A sum of squares for two coupled anharmonic coordinates

(a) A particle in two dimensions has H = −∇² + V with V = 9x⁴ − x³y/4 + x²y²/4 + 2y⁴ + x²/2 (ħ²/2m = 1). E₀ is its lowest energy. Enclose E₀ between a sum of squares and a Gaussian.
(b) As in (a), with V = 9x⁴ − 4x³y + x²y²/4 + 2y⁴ + x²/2.
(c) As in (a), with V = 9x⁴ − 9x³y + x²y²/4 + 2y⁴ + x²/2.

Bounds are rounded outwards (lower ones down, upper ones up). Gaps and percentages come from the rounded numbers as printed.

(a) For any real vector field W, H = ΣAᵢ†Aᵢ + U with Aᵢ = ∂ᵢ + Wᵢ and U = V + div W − |W|². So E₀ ≥ min U.

W = (5x/3, 5y/3) has div W = 10/3 and |W|² = 25x²/9 + 25y²/9, so
  U = 9x⁴ − x³y/4 + x²y²/4 + 2y⁴ − 41x²/18 − 25y²/9 + 10/3
    = 9(x² − xy/72 − 91/648)² + 2(y² − 25/36)² + (143/576)(xy − 7/99)² + x²/4 + 15611/7128
and E₀ ≥ 15611/7128 > 2.19.

W = (7x/3, 4y/3) has div W = 11/3 and |W|² = 49x²/9 + 16y²/9, so
  U = 9x⁴ − x³y/4 + x²y²/4 + 2y⁴ − 89x²/18 − 16y²/9 + 11/3
    = 9(x² − xy/72 − 187/648)² + 2(y² − 4/9)² + (143/576)(xy − 17/117)² + x²/4 + 10601/4212
and E₀ ≥ 10601/4212 > 2.51.

Upper bound. Let ψ² be Gaussian with covariance C = [[α, κ], [κ, β]] and mean 0, so that its kinetic energy is tr C⁻¹/4. Here ⟨V⟩ = 27α² − 3ακ/4 + αβ/4 + κ²/2 + 6β² + α/2. With α = 1/6, β = 1/4 and κ = 0, E₀ ≤ (3/2 + 1) + (3/4 + 1/96 + 3/8 + 1/12) = 119/32 < 3.72.

So 2.51 ≤ E₀ ≤ 3.72, a gap of 33% of the zero-point energy. Numerically (uncertified) E₀ ≈ 3.640. On the same scale the lower bounds 2.19 and 2.51 miss it by 40% and 31%, and the upper by 2.2%.

(b) W = (3x/2, 3y/2) has div W = 3 and |W|² = 9x²/4 + 9y²/4, so
  U = 9x⁴ − 4x³y + x²y²/4 + 2y⁴ − 7x²/4 − 9y²/4 + 3
    = 9(x² − 2xy/9 − y²/24 − 7/72)² + (127/64)(−16xy/381 + y² − 223/381)² + (631/1143)(xy − 278/631)² + 5371/2524
and E₀ ≥ 5371/2524 > 2.12.

W = (13x/6 − y/6, 7y/6 − x/6) has div W = 10/3 and |W|² = 85x²/18 − 10xy/9 + 25y²/18, so
  U = 9x⁴ − 4x³y + x²y²/4 + 2y⁴ − 38x²/9 + 10xy/9 − 25y²/18 + 10/3
    = 9(x² − 2xy/9 − y²/24 − 19/81)² + (127/64)(−16xy/381 + y² − 1352/3429)² + (631/1143)(xy + 551/5679)² + 43009/17037
and E₀ ≥ 43009/17037 > 2.52.

Upper bound. Here ⟨V⟩ = 27α² − 12ακ + αβ/4 + κ²/2 + 6β² + α/2. With α = 1/6, β = 1/3 and κ = 1/60, E₀ ≤ (300/199 + 150/199) + (3/4 − 1/30 + 101/7200 + 2/3 + 1/12) < 3.75.

So 2.52 ≤ E₀ ≤ 3.75, a gap of 34% of the zero-point energy. Numerically (uncertified) E₀ ≈ 3.619. On the same scale the lower bounds 2.12 and 2.52 miss it by 41% and 30%, and the upper by 3.6%.

(c) W = (x, y) has div W = 2 and |W|² = x² + y², so
  U = 9x⁴ − 9x³y + x²y²/4 + 2y⁴ − x²/2 − y² + 2
    = 9(x² − xy/2 − 5y²/24 − 1/36)² + (103/64)(−60xy/103 + y² − 106/309)² + (124/103)(xy − 23/62)² + 457/279
and E₀ ≥ 457/279 > 1.63.

W = (5x/3 − y/3, y − x/3) has div W = 8/3 and |W|² = 26x²/9 − 16xy/9 + 10y²/9, so
  U = 9x⁴ − 9x³y + x²y²/4 + 2y⁴ − 43x²/18 + 16xy/9 − 10y²/9 + 8/3
    = 9(x² − xy/2 − y²/8 − 43/324)² + (119/64)(−36xy/119 + y² − 58/153)² + (19/238)(xy + 56/57)² + 29972/13851
and E₀ ≥ 29972/13851 > 2.16.

Upper bound. Here ⟨V⟩ = 27α² − 27ακ + αβ/4 + κ²/2 + 6β² + α/2. With α = 1/6, β = 1/3 and κ = 1/30, E₀ ≤ (75/49 + 75/98) + (3/4 − 3/20 + 13/900 + 2/3 + 1/12) = 80711/22050 < 3.67.

So 2.16 ≤ E₀ ≤ 3.67, a gap of 43% of the zero-point energy. Numerically (uncertified) E₀ ≈ 3.518. On the same scale the lower bounds 1.63 and 2.16 miss it by 54% and 39%, and the upper by 4.3%.